3-state Potts model on the maple-leaf lattice, with J₁, J₁′, J₁″, J₂ and J₂′

The infinite maple-leaf lattice consists of the integer points (x, y) with x + 3y not divisible by 7, with metric R² = x² + xy + y². Each site has one of 3 colours s, and H = Σ J δ(sᵢ, sⱼ), counting each pair once, with couplings labelled by symmetry class.

class | R² | example | pairs per site
1 | 1 | (1,0) to (2,0) | 1
1′ | 1 | (1,0) to (0,1) | 1
1″ | 1 | (0,1) to (1,1) | 1/2
2 | 3 | (−1,0) to (0,1) | 1
2′ | 3 | (2,0) to (0,1) | 1

Bound the ground-state energy per site, E₀, for (J₁, J₁′, J₁″, J₂, J₂′) = (−5, −2, 1, 1, 1), (4, 1, 2, 3, −4), (6, 4, 5, 3, −1) and (4, 3, 4, 1, 1).

With spatial averages P = ⟨δ(sᵢ, sⱼ)⟩, the energy per site is E = J₁P₁ + J₁′P₁′ + (1/2)J₁″P₁″ + J₂P₂ + J₂′P₂′. An inequality that holds in every state of a small cluster can be averaged over all the cluster's symmetry images. That makes it a linear constraint on these moments in any configuration, periodic or not. Below, a, b, c, … are the values on a cluster's sites, in order, and brackets give the classes of their pairs. Each step adds a constraint that the last optimum violates, and minimizes E again. The steps were picked from a wider search, with the final certificate known.

For (−5, −2, 1, 1, 1), E = −5P₁ − 2P₁′ + (1/2)P₁″ + P₂ + P₂′. Term by term, E ≥ −7 at the moments (P₁, P₁′, P₁″, P₂, P₂′) = (1, 1, 0, 0, 0).
On the triangle a (1,0), b (2,0), c (0,1) [ab in class 1; ac in 1′; bc in 2′], weights −1, 1, 1 give ⟨Σ N²⟩ = 3 − 2P₁ − 2P₁′ + 2P₂′ ≥ 1, or L₁ = 1 − P₁ − P₁′ + P₂′ ≥ 0. Here N is the total weight of the sites of one colour, and 3 integers with a given sum have the least Σ N² when as equal as possible. It was −1 at the last optimum; now linear programming gives E ≥ −6 at (1, 1, 0, 0, 1).
On the triangle a (2,0), b (0,1), c (1,1) [ac in 1; bc in 1″; ab in 2′], weights −1, 1, 1 give ⟨Σ N²⟩ = 3 − 2P₁ + 2P₁″ − 2P₂′ ≥ 1, or L₂ = 1 − P₁ + P₁″ − P₂′ ≥ 0. It was −1; now E ≥ −11/2 at (1, 1, 1, 0, 1).
On (1,0), (−1,1), (0,1) [ac, bc in 1′; ab in 2], weights 1, 1, −1 give ⟨Σ N²⟩ = 3 − 4P₁′ + 2P₂ ≥ 1, or L₃ = 1 − 2P₁′ + P₂ ≥ 0. It was −1; now E ≥ −21/4 at (1, 1/2, 1/2, 0, 1/2).
On (0,1), (2,1), (0,2) [ac in 1; bc in 2; ab in a further class 3′, with R² = 4], weights −1, 1, 1 give ⟨Σ N²⟩ = 3 − 2P₁ + 2P₂ − 2P₃′ ≥ 1, or 1 − P₁ + P₂ − P₃′ ≥ 0. On a (2,−1), b (1,0), c (0,1), d (2,1) [bc in 1′; ab in 1″; bd in 2′; ac, ad, cd in 3′], weights 1, −1, 1, 1 give ⟨Σ N²⟩ = 4 − 2P₁′ − 2P₁″ − 2P₂′ + 6P₃′ ≥ 1+1, or 1 − P₁′ − P₁″ − P₂′ + 3P₃′ ≥ 0. Adding these two with weights 3 and 1 cancels P₃′ and leaves L₄ = 4 − 3P₁ − P₁′ − P₁″ + 3P₂ − P₂′ ≥ 0. It was −1/2; now E ≥ −31/6 at (1, 1/3, 1/3, 0, 1/3).
The certificate is E + 31/6 = (11/6)L₁ + (2/3)L₂ + (1/6)L₄ + 2(1 − P₁) + (1/2)P₂, in which no term is negative. From above, a search of periodic cells suggests colour 1 where x − 4y ≡ 1, 2, 5, 6, 10, 18 mod 21; colour 2 for 4, 8, 9, 12, 13, 17; otherwise colour 3 (18-site cell). Per cell 18 of 18, 6 of 18, 3 of 9, 0 of 18 and 6 of 18 pairs are alike, which matches the optimum, so E₀ = −31/6.
Relative to the ordering energy (a uniformly random configuration’s energy minus this one’s), −3/2 + 31/6 = 11/3, the gap went 50%, 23%, 9.1%, 2.3%, 0, and dropping one constraint reopens it to 23% (L₁), 9.1% (L₂) or 2.3% (L₄). For general couplings the multipliers are (J₁″ + 2J₂′ − 4J₁′)/6 on L₁, (J₁″ − J₁′ − J₂′)/3 on L₂, (−2J₁′ − J₁″ − 2J₂′)/6 on L₄, 2J₁′ + J₂′ − J₁ on (1 − P₁) and (2J₁′ + J₁″ + 2J₂ + 2J₂′)/2 on P₂. Varying J₂ alone, the proof holds for J₂ ≥ 1/2. Below 1/2 the structure is beaten by colour 1 where 2x − y ≡ 1, 2, 3, 4, 5, 6 mod 14; otherwise colour 2 (12-site cell), with moments (1, 2/3, 2/3, 1/3, 2/3).

For (4, 1, 2, 3, −4), E = 4P₁ + P₁′ + P₁″ + 3P₂ − 4P₂′. With L₁ to L₄, E ≥ −4 at (0, 0, 0, 0, 1).
On (1,0), (2,1), (0,2) [bc in 2; ab in 2′; ac in a further class 2″, with R² = 3], weights −1, 1, 1 give ⟨Σ N²⟩ = 3 + 2P₂ − 2P₂′ − 2P₂″ ≥ 1, or 1 + P₂ − P₂′ − P₂″ ≥ 0. On the rhombus a (1,0), b (0,1), c (1,1), d (0,2) [ac, bd in 1; ab, cd in 1′; bc in 1″; ad in 2″], unit weights give ⟨Σ N²⟩ = 4 + 4P₁ + 4P₁′ + 2P₁″ + 2P₂″ ≥ 4+1+1, or −1 + 2P₁ + 2P₁′ + P₁″ + P₂″ ≥ 0. Adding these two cancels P₂″ and leaves L₅ = 2P₁ + 2P₁′ + P₁″ + P₂ − P₂′ ≥ 0. It was −1; now E ≥ −7/2 at (0, 1/2, 0, 0, 1).
On the sites of L₁, weights 1, 1, −1 give ⟨Σ N²⟩ = 3 + 2P₁ − 2P₁′ − 2P₂′ ≥ 1, or L₆ = 1 + P₁ − P₁′ − P₂′ ≥ 0. It was −1/2; now E ≥ −3 at (0, 0, 1, 0, 1).
On the sites of L₂, weights 1, −1, 1 give ⟨Σ N²⟩ = 3 + 2P₁ − 2P₁″ − 2P₂′ ≥ 1, or L₇ = 1 + P₁ − P₁″ − P₂′ ≥ 0. It was −1; now E ≥ −14/5 at (1/5, 1/5, 1/5, 0, 1).
On (2,0), (0,1), (0,2) [bc in 1; ab in 2′; ac in a further class 3, with R² = 4], weights −1, 1, 1 give ⟨Σ N²⟩ = 3 + 2P₁ − 2P₂′ − 2P₃ ≥ 1, or 1 + P₁ − P₂′ − P₃ ≥ 0. On (2,0), (0,1), (2,1) [ac in 1″; ab in 2′; bc in 3′], weights 1, −1, 1 give ⟨Σ N²⟩ = 3 + 2P₁″ − 2P₂′ − 2P₃′ ≥ 1, or 1 + P₁″ − P₂′ − P₃′ ≥ 0. On (2,0), (0,1), (0,3) [ab in 2′; bc in 3; ac in a further class 4′, with R² = 7], weights −1, 1, 1 give ⟨Σ N²⟩ = 3 − 2P₂′ + 2P₃ − 2P₄′ ≥ 1, or 1 − P₂′ + P₃ − P₄′ ≥ 0. On a (0,−1), b (1,0), c (−1,1), d (1,1) [bd in 1; ab, ac, bc in 2; cd in 3′; ad in 4′], unit weights give ⟨Σ N²⟩ = 4 + 2P₁ + 6P₂ + 2P₃′ + 2P₄′ ≥ 4+1+1, or −1 + P₁ + 3P₂ + P₃′ + P₄′ ≥ 0. Adding these four cancels P₃, P₃′ and P₄′ and leaves L₈ = 2 + 2P₁ + P₁″ + 3P₂ − 3P₂′ ≥ 0. It was −2/5; now E ≥ −5/2 at (0, 1/4, 1/4, 0, 3/4).
The certificate is E + 5/2 = (3/4)L₅ + (1/2)L₆ + (1/2)L₇ + (3/4)L₈. Take colour 1 at (0,−1), (2,0), (0,1), (3,1), (5,1), (0,4); colour 2 at (2,−1), (5,0), (1,1), (3,2), (1,3), (0,5); otherwise colour 3, with periods (6,−2), (2,4) (24-site cell). Per cell 4 of 24, 4 of 24, 2 of 12, 4 of 24 and 24 of 24 pairs are alike, and the moments are (1/6, 1/6, 1/6, 1/6, 1), so E₀ = −5/2.
Relative to the ordering energy, 5/3 + 5/2 = 25/6, the gap went 36%, 24%, 12%, 7.2%, 0, and dropping one constraint reopens it to 12% (L₅), 4.0% (L₆), 12% (L₇) or 7.2% (L₈). The simpler choice of colour 1 where 2x − y ≡ 1, 5 mod 7; colour 2 for 4, 6; otherwise colour 3 (6-site cell) has moments (0, 1/2, 0, 0, 1/2), so the certificate's nonzero terms are L₅ = 1/2, L₇ = 1/2 and L₈ = 1/2, and it lies (3/4)·(1/2) + (1/2)·(1/2) + (3/4)·(1/2) = 1 above the lower bound.

For (6, 4, 5, 3, −1), E = 6P₁ + 4P₁′ + (5/2)P₁″ + 3P₂ − P₂′. With L₁ to L₈, E ≥ 0 at (0, 0, 0, 0, 0).
On the rhombus a (1,0), b (2,0), c (0,1), d (1,1) [ab, ad, bd in 1; ac in 1′; cd in 1″; bc in 2′], unit weights give ⟨Σ N²⟩ = 4 + 6P₁ + 2P₁′ + 2P₁″ + 2P₂′ ≥ 4+1+1, or L₉ = −1 + 3P₁ + P₁′ + P₁″ + P₂′ ≥ 0. It was −1; now E ≥ 2/3 at (0, 1/3, 0, 0, 2/3).
The certificate is E − 2/3 = (5/3)L₅ + (2/3)L₉ + (2/3)P₁ + (1/6)P₁″ + (4/3)P₂. Take colour 1 at (0,−1), (2,−1), (2,0), (0,1), (3,1), (5,1), (0,4), (0,5); colour 2 at (−1,0), (1,0), (4,0), (2,1), (0,2), (2,2), (4,2), (0,3); otherwise colour 3, with periods (6,−2), (2,4) (24-site cell). Per cell 0 of 24, 4 of 24, 2 of 12, 4 of 24 and 16 of 24 pairs are alike, and the moments are (0, 1/6, 1/6, 1/6, 2/3), so 2/3 ≤ E₀ ≤ 11/12. The gap, (1/6)·(1/6) + (4/3)·(1/6) = 1/4, comes from P₁″ = 1/6 and P₂ = 1/6. The search did not close it.
Relative to the ordering energy, 29/6 − 11/12 = 47/12, the gap went 23%, 6.4%, and dropping one constraint widens it to 28% (L₅) or 23% (L₉). The simpler choice of colour 1 where 2x − y ≡ 1, 5, 9, 13, 17, 18 mod 21; colour 2 for 2, 6, 10, 11, 15, 19; otherwise colour 3 (18-site cell) has moments (0, 0, 1/3, 1/3, 2/3), so the certificate's nonzero terms are P₁″ = 1/3 and P₂ = 1/3, and it lies (1/6)·(1/3) + (4/3)·(1/3) = 1/2 above the lower bound.

For (4, 3, 4, 1, 1), E = 4P₁ + 3P₁′ + 2P₁″ + P₂ + P₂′. With L₁ to L₉, E ≥ 6/5 at (1/5, 0, 0, 0, 2/5).
On (1,0), (0,1), (2,1) [ab in 1′; ac in 2′; bc in 3′], weights 1, 1, −1 give ⟨Σ N²⟩ = 3 + 2P₁′ − 2P₂′ − 2P₃′ ≥ 1, or 1 + P₁′ − P₂′ − P₃′ ≥ 0. On a (1,0), b (−1,1), c (0,1), d (1,1) [ad in 1; ac, bc in 1′; cd in 1″; ab in 2; bd in 3′], unit weights give ⟨Σ N²⟩ = 4 + 2P₁ + 4P₁′ + 2P₁″ + 2P₂ + 2P₃′ ≥ 4+1+1, or −1 + P₁ + 2P₁′ + P₁″ + P₂ + P₃′ ≥ 0. Adding these two cancels P₃′ and leaves L₁₀ = P₁ + 3P₁′ + P₁″ + P₂ − P₂′ ≥ 0. It was −1/5; now E ≥ 5/4 at (1/4, 0, 0, 0, 1/4).
The certificate is E − 5/4 = (5/4)L₉ + (1/4)L₁₀ + P₁′ + (1/2)P₁″ + (3/4)P₂. Take colour 1 at (0,−1), (2,0), (4,0), (0,1), (0,2), (2,2), (4,2), (0,4); colour 2 at (1,−1), (2,−1), (−1,1), (1,1), (3,1), (5,1), (1,3), (0,5); otherwise colour 3, with periods (6,−2), (2,4) (24-site cell). Per cell 6 of 24, 0 of 24, 0 of 12, 0 of 24 and 6 of 24 pairs are alike, which matches the optimum, so E₀ = 5/4.
Relative to the ordering energy, 11/3 − 5/4 = 29/12, the gap went 2.1%, 0, and dropping one constraint reopens it to 52% (L₉) or 2.1% (L₁₀). As P₂′ = 1/4 + (1/4)L₉ − (3/4)L₁₀ + 2P₁′ + (1/2)P₁″ + (3/4)P₂, any configuration within ε of E₀ has 1/4 − 3ε ≤ P₂′ ≤ 1/4 + 2ε.

The searches whose results were kept took 0.3 s.